A one-dimensional cluster A₃B₂ with contact forces

The real line holds three bosons A of mass 1 and two bosons B of mass 1. H = Σpᵢ²/2mᵢ + Σgᵢⱼδ(xᵢ − xⱼ) over ten pairs (ħ = 1), where g(AA) = −1, g(AB) = −2 and g(BB) = −1. Is A₃B₂ stable, and where is the bottom E of its spectrum?

Decimal bounds, including those on the margin of stability, are rounded outwards (lower ones down, upper ones up). Percentages come from the printed bounds.

A pair of reduced mass μ has the cusp exp(−κ|x|), with κ = −μg: κ(AA) = 1 × 1/2 = 1/2, κ(AB) = 2 × 1/2 = 1 and κ(BB) = 1 × 1/2 = 1/2. So A₂ is bound at −½ × 1/2 × 1 = −1/4, AB is bound at −½ × 1 × 2 = −1 and B₂ is bound at −½ × 1/2 × 1 = −1/4.

Hall–Post: the internal kinetic energy is the sum of the pairs' relative ones with weights (mᵢ + mⱼ)/5, and each weight divides that pair's energy. That gives E ≥ −3 × (1/4)/(2/5) − 6 × 1/(2/5) − (1/4)/(2/5) = −35/2 = −17.5000.

Barta: E is at least the least Hψ/ψ of any positive ψ. The product ψ of the ten cusps cancels every δ, and decays in each gap at the rate a = Σκ of the pairs spanning it. With vᵢ = −∂ᵢ ln ψ/mᵢ, the six orderings up to reflection have
ordering | a | v | Hψ/ψ = −Σ½mv² | probability
AAABB | 3, 5, 6, 7/2 | −3, −2, −1, 5/2, 7/2 | −9/2 − 2 − 1/2 − 25/8 − 49/8 = −65/4 | 0.1456
AABAB | 3, 5, 9/2, 7/2 | −3, −2, 1/2, 1, 7/2 | −9/2 − 2 − 1/8 − 1/2 − 49/8 = −53/4 | 0.1941
AABBA | 3, 5, 9/2, 3 | −3, −2, 1/2, 3/2, 3 | −9/2 − 2 − 1/8 − 9/8 − 9/2 = −49/4 | 0.2264
ABAAB | 3, 9/2, 9/2, 7/2 | −3, −3/2, 0, 1, 7/2 | −9/2 − 9/8 − 1/2 − 49/8 = −49/4 | 0.2157
ABABA | 3, 9/2, 9/2, 3 | −3, −3/2, 0, 3/2, 3 | −9/2 − 9/8 − 9/8 − 9/2 = −45/4 | 0.1258
BAAAB | 7/2, 9/2, 9/2, 7/2 | −7/2, −1, 0, 1, 7/2 | −49/8 − 1/2 − 1/2 − 49/8 = −53/4 | 0.0924
The least value, in AAABB, proves E ≥ −65/4 = −16.2500. The probabilities go as 1/Πa, halved for ABABA and BAAAB with no separate mirror image, and averaging with their unrounded values gives E ≤ −202431/15580 ≤ −12.9930.

The v need not be a gradient. Squaring ∂ᵢ + mᵢvᵢ proves E ≥ −max Σ½mv² whenever the separation speeds of two neighbours, before and after their exchange, add up to at least −2g: 2 for AA, 4 for AB and 2 for BB. The optimum rounds to this, with v reversed and negated in mirror images.
ordering | v | Σ½mv²
AAABB | −2.78, −1.78, −0.78, 2.16, 3.16 | 13.0782
AABAB | −2.97, −1.97, 0.23, 1.29, 3.42 | 13.0576
AABBA | −3.03, −2.03, 0.4, 1.4, 3.27 | 13.05735
ABAAB | −3.17, −1.64, 0.16, 1.16, 3.47 | 13.0753
ABABA | −3.26, −1.57, 0, 1.57, 3.26 | 13.0925
BAAAB | −3.47, −1, 0, 1, 3.47 | 13.0409
In AABBA, for instance, AA has 2 × 1 = 2, AB has 2.43 + 1.57 = 4 with ABABA, BB has 2 × 1 = 2 and BA has 1.87 + 2.13 = 4 with AABAB. Hence E ≥ −13.0925.

For an upper bound, let the rate in a gap depend freely on the two groups that it separates: a = 3.1 for A–A₂B₂, 3.4 for B–A₃B, 5 for A₂–AB₂, 4.6 for AB–A₂B and 5.7 for B₂–A₃.
ordering | probability, rounded to sum to 1 | v | Σ½mv² | contacts Σga
AAABB | 0.1588 | −3.1, −1.9, −0.7, 2.3, 3.4 | 15.28 | −3.1 − 5 − 11.4 − 3.4 = −22.9
AABAB | 0.1967 | −3.1, −1.9, 0.4, 1.2, 3.4 | 13.19 | −3.1 − 10 − 9.2 − 6.8 = −29.1
AABBA | 0.2158 | −3.1, −1.9, 0.4, 1.5, 3.1 | 12.62 | −3.1 − 10 − 4.6 − 6.2 = −23.9
ABAAB | 0.2139 | −3.1, −1.5, 0, 1.2, 3.4 | 12.43 | −6.2 − 9.2 − 4.6 − 6.8 = −26.8
ABABA | 0.1173 | −3.1, −1.5, 0, 1.5, 3.1 | 11.86 | −6.2 − 9.2 − 9.2 − 6.2 = −30.8
BAAAB | 0.0975 | −3.4, −1.2, 0, 1.2, 3.4 | 13.00 | −6.8 − 4.6 − 4.6 − 6.8 = −22.8
The unrounded entries give E ≤ −13.0247, and sums of 3, 8 and 24 such functions, with identical particles told apart and then symmetrized, give −13.0352, −13.0408 and −13.0439 (3.6 s).

Against E ≤ −13.0439, relative gaps are 34% for Hall–Post, 25% for Barta and 0.18% for the unrounded v, whose bound is −13.0672 (20 ms). Uncertified, the optimum's multipliers (and the trial state) give probability 0.210 (0.214) to AABBA, 0.207 (0.210) to ABAAB and 0.201 (0.200) to AABAB, the trial state's three likeliest orderings, while ⟨δ⟩ is 1.45 (1.46) for AA, 1.69 (1.68) for AB and 1.54 (1.55) for BB.

The same bound on the fragments gives thresholds of at least −7.0835 for A + A₂B₂, at least −5.8600 for B + A₃B, at least −3.8728 for AB + A₂B, at least −3.1228 for A₂ + AB₂ and −5/4 for B₂ + A₃. So A₃B₂ is stable, by at least 5.9604, or about 46% of |E|.